Extended Bose–Hubbard model on the square–octagon lattice at fixed chemical potential: moment bootstrap

Each site of the infinite square–octagon lattice (the 4.8.8 tiling, whose squares are joined by link bonds) holds any number of bosons, n = b†b. A site has 2 square bonds and 1 link bond.
H = −Σ_square (b_i†b_j + h.c.) − ½ Σ_link (b_i†b_j + h.c.) + (2/3) Σ_square n_i n_j + (1/3) Σ_link n_i n_j + Σ n_i(n_i − 1) − Σ n_i.
Bound e, the lowest energy per site over all particle numbers.

Bounds and proved ranges are rounded outwards (lower ends down, upper ends up). Gaps come from the rounded bounds.

For a first lower bound, dropping (b_i − b_j)†(b_i − b_j) ≥ 0 and n_i n_j ≥ 0 from every bond leaves n(n − 1) − (7/2)n on each site. For n = 0, 1, 2, … this convex function starts 0, −7/2, −5, −9/2, −2, so e ≥ −5.

Trial states give the upper bounds −1.893 from a mean-field product with ⟨n⟩ = 1.06 and |⟨b⟩| = 1.00; −2.041 from a product of clusters of 4 sites.

The bootstrap works with the moments of a large periodic lattice's ground state, which stays a ground state when averaged over the space group, complex conjugation and the global phase. Let 1 be a neighbour of site 0 across a square bond and 2 be a neighbour across a link bond, and average over the choices. Then
e = −⟨n⟩ + ⟨b†²b²⟩ − 2⟨b₀†b₁⟩ − ½⟨b₀†b₂⟩ + (2/3)⟨n₀n₁⟩ + (1/6)⟨n₀n₂⟩.
Minimizing this under constraints that the ground state obeys gives a lower bound. For any operators O, the matrix ⟨O†O′⟩ is positive (positivity), and ⟨[H, O]⟩ = 0 (stationarity). As no O can lower the energy, the matrix G(O, O′) = ½⟨O†[H, O′] + O′†[H, O]⟩ is positive too (stability). For example,
G(b, b) = ⟨n⟩ − 2⟨b†²b²⟩ + 2⟨b₀†b₁⟩ + ½⟨b₀†b₂⟩ − (4/3)⟨n₀n₁⟩ − (1/3)⟨n₀n₂⟩
G(b†, b†) = −1 + (14/3)⟨n⟩ + 2⟨b†²b²⟩ − 2⟨b₀†b₁⟩ − ½⟨b₀†b₂⟩ + (4/3)⟨n₀n₁⟩ + (1/3)⟨n₀n₂⟩
G(n, n) = 2⟨b₀†b₁⟩ + ½⟨b₀†b₂⟩
G(b², b²) = −4⟨b†³b³⟩ + 4⟨b₀†²b₀b₁⟩ + ⟨b₀†²b₀b₂⟩ − (8/3)⟨b₀†²b₁†b₀²b₁⟩ − (2/3)⟨b₀†²b₂†b₀²b₂⟩
G(b†b², b†b²) = −⟨b†²b²⟩ − 5⟨b†³b³⟩ − 2⟨b†⁴b⁴⟩ + 4⟨b₀†²b₀b₁⟩ + ⟨b₀†²b₀b₂⟩ − (4/3)⟨b₀†²b₁†b₀²b₁⟩ − (1/3)⟨b₀†²b₂†b₀²b₂⟩ + 2⟨b₀†³b₀²b₁⟩ + ½⟨b₀†³b₀²b₂⟩ − (4/3)⟨b₀†³b₁†b₀³b₁⟩ − (1/3)⟨b₀†³b₂†b₀³b₂⟩
G(b†², b†²) = (92/3)⟨n⟩ + 24⟨b†²b²⟩ + 4⟨b†³b³⟩ − 8⟨b₀†b₁⟩ − 2⟨b₀†b₂⟩ + (32/3)⟨n₀n₁⟩ + (8/3)⟨n₀n₂⟩ − 4⟨b₀†²b₀b₁⟩ − ⟨b₀†²b₀b₂⟩ + (8/3)⟨b₀†²b₁†b₀²b₁⟩ + (2/3)⟨b₀†²b₂†b₀²b₂⟩
G(b, b†b²) = −⟨b†²b²⟩ − 2⟨b†³b³⟩ + 2⟨b₀†²b₀b₁⟩ + ½⟨b₀†²b₀b₂⟩ − (4/3)⟨b₀†²b₁†b₀²b₁⟩ − (1/3)⟨b₀†²b₂†b₀²b₂⟩

The first rung is positivity for the operators 1, b₀², b₀³, and b, b† and n on site 0 and its 3 neighbours. Later rungs add stationarity and stability, which grow with the moments in use, and these groups of operators with their adjoints (not counting any that the first rung has):
hops (6 operators): b_i†b_j, n_j on bonds at site 0
far (48 operators): b within four steps
two-step (16 operators): b_i†b_k for two-step paths that contain site 0
cubics (32 operators): b_i, n_i b_i, n_i b_j, b_i†b_j² on the hops' bonds
pairs (13 operators): b_i², b_i b_j there
quartics (19 operators): b_i†²b_i², b_i†²b_i b_j, n_i n_j there
integers: ⟨O†(n₀ − m)(n₀ − m − 1)O′⟩ is positive, for m = 0…3 and O of degree 2 or less
Each dual certificate is checked in interval arithmetic. Its residual is controlled by a priori bounds ⟨b†ᵏbᵏ⟩ ≤ 2.8, 4.9, 7.6, 15, … for k = 1, 2, …, which follow from G(bᵏ, bᵏ) ≥ 0.

Each row keeps the earlier constraints. Where there was a choice, the first column shows the gap that each candidate would leave, and the best was taken. Gaps to −2.041 are relative to the size of the best trial state's hopping energy, which is 2.58.
gap if added | added | moments | largest matrix | e ≥ | gap | seconds (other candidates excluded)
– | first rung | 11 | 5 | −2.762 | 28% | 0.02
– | stationarity and stability | 30 | 5 | −2.762 | 28% | 0.03
hops 9.0%, far 28%, two-step 12%, cubics 16%, pairs 28%, quartics 26%, integers 27% | hops | 100 | 11 | −2.272 | 9.0% | 0.05
far 8.9%, two-step 6.2%, cubics 7.8%, pairs 8.2%, quartics 7.6%, integers 9.0% | two-step | 125 | 27 | −2.201 | 6.2% | 0.07
far 5.8%, cubics 5.6%, pairs 5.3%, quartics 4.9%, integers 6.2% | quartics | 275 | 46 | −2.167 | 4.9% | 0.1
far 4.5%, cubics 4.4%, pairs 4.8%, integers 4.9% | cubics | 584 | 46 | −2.155 | 4.4% | 0.5
far 3.1%, pairs 4.4%, integers 4.4% | far | 1776 | 46 | −2.120 | 3.1% | 6
pairs 3.1%, integers 3.1% | integers | 1783 | 46 | −2.120 | 3.1% | 6
– | pairs | 1783 | 46 | −2.119 | 3.0% | 9
The last rung has 168 stationarity equations. Its gap is 5.0% without stability, 4.4% without far, 4.3% without cubics, 4.3% without two-step, 4.2% without hops, 3.9% without quartics, 3.3% without stationarity, 3.1% without integers and 3.1% without pairs.

Some optimal moments of the first and last rungs follow. They are uncertified, and quantities at an optimum use their unrounded values. Extremizing a moment on the last rung, with the energy held below the best trial state's, proves a range for it. A dash marks a first-rung moment that isn't in e, or a range that wasn't calculated.
moment | first rung | last rung | proved range
⟨n⟩ | 1.23 | 1.11 | 1.00 to 1.20
⟨b†²b²⟩ | 0.28 | 0.76 | 0.57 to 0.93
⟨b₀†b₁⟩ | 1.23 | 1.07 | 0.94 to 1.15
⟨b₀†b₂⟩ | 1.227 | 1.002 | –
⟨n₀n₁⟩ | 1.506 | 1.025 | –
⟨b†³b³⟩ | – | 0.309 | –
At the last optimum, G(b, b†b²)² ≤ G(b, b) G(b†b², b†b²) reads 0.198² ≤ 0.490 × 1.59. The bounds leave open whether the density is exactly 1. In all, −2.119 ≤ e ≤ −2.041. Fitted to the last rung's moments, the operator A ≈ b₀ + 0.14n₀b₀ − 0.58 Σ_square b_j − 0.3 Σ_link b_j + 0.086n₀ Σ_square b_j + 0.0073n₀ Σ_link b_j + 0.089 Σ_square n_j b_j + 0.029 Σ_link n_j b_j has ⟨A†A⟩ = 0.0042 before rounding, against 1.1 for its first term alone, so its square is a nearly tight constraint.

With stationarity, stability, hops, two-step and quartics added, at other chemical potentials:
coefficient of Σ n | e ≥ | trial state's e | ⟨n⟩
0 | −1.19 | −1.08 | 0.59 to 0.97
−1/2 | −1.65 | −1.52 | 0.73 to 1.11
−3/2 | −2.77 | −2.62 | 1.02 to 1.39
−2 | −3.43 | −3.28 | 1.16 to 1.53